Bosons with attraction between neighbours on the square brush at filling 1

Each site of the infinite square brush (a square lattice of A sites, each with one B site hanging from it) holds any number of bosons, n = b†b. An A site (1/2 of all) has 4 square bonds and 1 pendant bond, and a B site has 1 pendant bond.
H = −Σ_square K_ij − 2 Σ_pendant K_ij − (1/3) Σ_square n_i n_j − (2/3) Σ_pendant n_i n_j + Σ u_i, with K_ij = b_i†b_j + h.c. and u = 8n(n − 1).
Bound e, the lowest energy per site at mean density ⟨n⟩ = 1.

Bounds and percentage ranges are rounded outwards (lower ends down, upper ends up), and the tail's coefficients down. Gaps and other percentages come from the printed numbers.

Anderson's bound writes H as a sum of overlapping cluster Hamiltonians h, each at least its lowest level. A chemical potential handles the density: replacing u by v = u − 5.8n shifts e by −5.8. Each h conserves N = Σ n, so small N can be diagonalized (levels at or near the minimum are rounded down, to certified floors). For the tail of large N, h is bounded by a sum of one-site floors, since ±K_ij ≤ n_i + n_j, and 2n_i n_j ≤ n_i² + n_j².
A square bond has h = −K₁₂ − (1/3)n₁n₂ + (1/6)(v₁ + v₂). On |1, 1⟩, |2, 0⟩ (symmetrized) it is [−34/15, −2; −2, 11/15]. For N = 0…4 the lowest levels are 0, −1.967, −3.2667, −3.259, −2.228. For whole n the floor is (7/6)n² − 3.3n ≥ 3n − 8.4 on each end, so h ≥ 3N − 16.8, which is at least −1.8 from N = 5 on.
A pendant bond, from A to B, has h = −2K₁₂ − (2/3)n₁n₂ + (1/3)v₁ + v₂. On |0, 2⟩, |1, 1⟩, |2, 0⟩ it is [4.4, −2√2, 0; −2√2, −8.4, −2√2; 0, −2√2, 22/15]. For N = 0…3 the lowest levels are 0, −6.648, −9.6854, −8.112. For whole n the floor is (7/3)n² − 6.6n ≥ 5n − 208/15 on A and (23/3)n² − 15.8n ≥ 5n − 197/15 on B, so h ≥ 5N − 27, which is at least −7 from N = 4 on.
So e ≥ 5.8 − 3.2667 + 1/2 × (−9.6854) ≥ −2.310.

For the star of bonds around an A site, let h be 0.73u − 3.09n at the centre, plus the mean of 0.27u − 1.27n − 2K − (2/3)n n_centre over its 4 square neighbours, plus u − 4.36n − 2K − (2/3)n n_centre for its pendant neighbour. For N = 0…10 the lowest levels are 0, −5.888, −9.442, −10.361, −11.106, −11.687, −12.071, −12.0806, −11.842, −11.383, −10.692, and none is below −9.722 from there to N = 15. For whole n the floor is (388/75)n² − 12.93n ≥ 2n − 9.7567 on the centre, (137/300)n² − 1.3575n ≥ 2n − 6.1234 on each of 4 tips and (23/3)n² − 14.36n ≥ 2n − 652/75 on one tip, so h ≥ 2N − 42.944, which is at least −10.944 from N = 16 on. The stars add up to H with u replaced by u − 4.36n, so e ≥ 4.36 + 1/2 × (−12.0806) ≥ −1.681.

Trial states bound e from above. The best Gutzwiller product of one-site states that was found has probabilities P(0), P(1), … ≈ 0.120, 0.723, 0.152, 0.005, <0.001, … with |⟨b⟩| = 0.81 on A, and 0.076, 0.891, 0.033, <0.001, … with |⟨b⟩| = 0.50 on B. From its unrounded amplitudes, on-site energy 1.6102, neighbours' interaction −0.6956 and hopping −2.1439 give e ≤ −1.229. Products of clusters of 2 sites, holding all the pendant bonds, give −1.398. Those of 4 sites, holding 1/4 of the square bonds and all the pendant bonds, give −1.416.

In the table, a cluster's bonds first have equal weights within a class, each with its share of its ends. Then each u, n, K_ij and n_i n_j gets its own weight. The chemical potential is optimized for every entry. Sectors up to the listed N (lower for a row's smaller clusters) are certified one by one, on symmetric states, which hold the lowest level by Perron–Frobenius. An asterisk means that the tail's floor is reached, so a higher N could do better. Gaps from the reweighted bounds to −1.416 are relative to T = 2.15, the size of the hopping energy in the cluster product.
clusters | sites | N ≤ | states in the largest sector | e ≥ (equal) | e ≥ (reweighted) | gap | seconds
bonds | 2, 2 | 24 | 25 | −2.309 | −2.232 | 38% | 0.2
4-rings + pendant bonds | 4, 2 | 21 | 286 | −2.085 | −1.975* | 26% | 0.6
stars | 6 | 15 | 1333 | −1.690 | −1.677 | 12% | 0.5
two 4-rings on one bond + pendant bonds | 6, 2 | 31 | 94656 | −2.026 | −1.895* | 22% | 70

Once averaged over the lattice's symmetries, a state has the same ⟨n⟩, ⟨u⟩ and ⟨K⟩ throughout each class, and reweighting exploits that. The optimum of the equally weighted stars has these uncertified averages:
part | averages | its best share of the class's u or K
α: 1 A site of degree 5 | ⟨n⟩ = 1.04, ⟨u⟩ = 2.11 | 0.73
β: 4 A sites of degree 1 | ⟨n⟩ = 1.00, ⟨u⟩ = 1.27 | 0.27
γ: 1 B site of degree 1 | ⟨n⟩ = 0.97, ⟨u⟩ = 0.52 | 1.00
4 square bonds α–β | ⟨K⟩ = 1.12 | 1.00
1 pendant bond α–γ | ⟨K⟩ = 1.10 | 1.00
After reweighting, ⟨u⟩ = 1.94 on A sites, ⟨u⟩ = 0.51 on B sites, ⟨K⟩ = 1.18 on square bonds and ⟨K⟩ = 1.07 on pendant bonds. Leaving the weights of n or of u unoptimized gives −1.677 or −1.682. With all weights free, also making equivalent sites agree on every P(n) up to n = 4 adds nothing visible. At the reweighted optimum (−1.677) the 6-site cluster has N = 6 and 7 with weights 0.88 and 0.12. Thus −1.677 ≤ e ≤ −1.416, and the Gutzwiller bound is too high by 8.6% to 21% of T.

With the hopping scaled by s, using reweighted stars:
s | e ≥ | Gutzwiller e ≤ | its largest |⟨b⟩|
1/4 | −0.716 (limited by the tail) | −0.666 | 0
1/2 | −0.882 | −0.666 | 0
3/4 | −1.196 | −0.794 | 0.64
5/4 | −2.308 | −1.837 | 0.89
3/2 | −3.051 | −2.557 | 0.94
2 | −4.761 | −4.216 | 1.01
As e is concave in s, the true hopping energy at s = 1 is at least (−3.051 + 1.416)/0.5 = −3.27 and at most (−1.416 + 0.882)/0.5 = −1.068.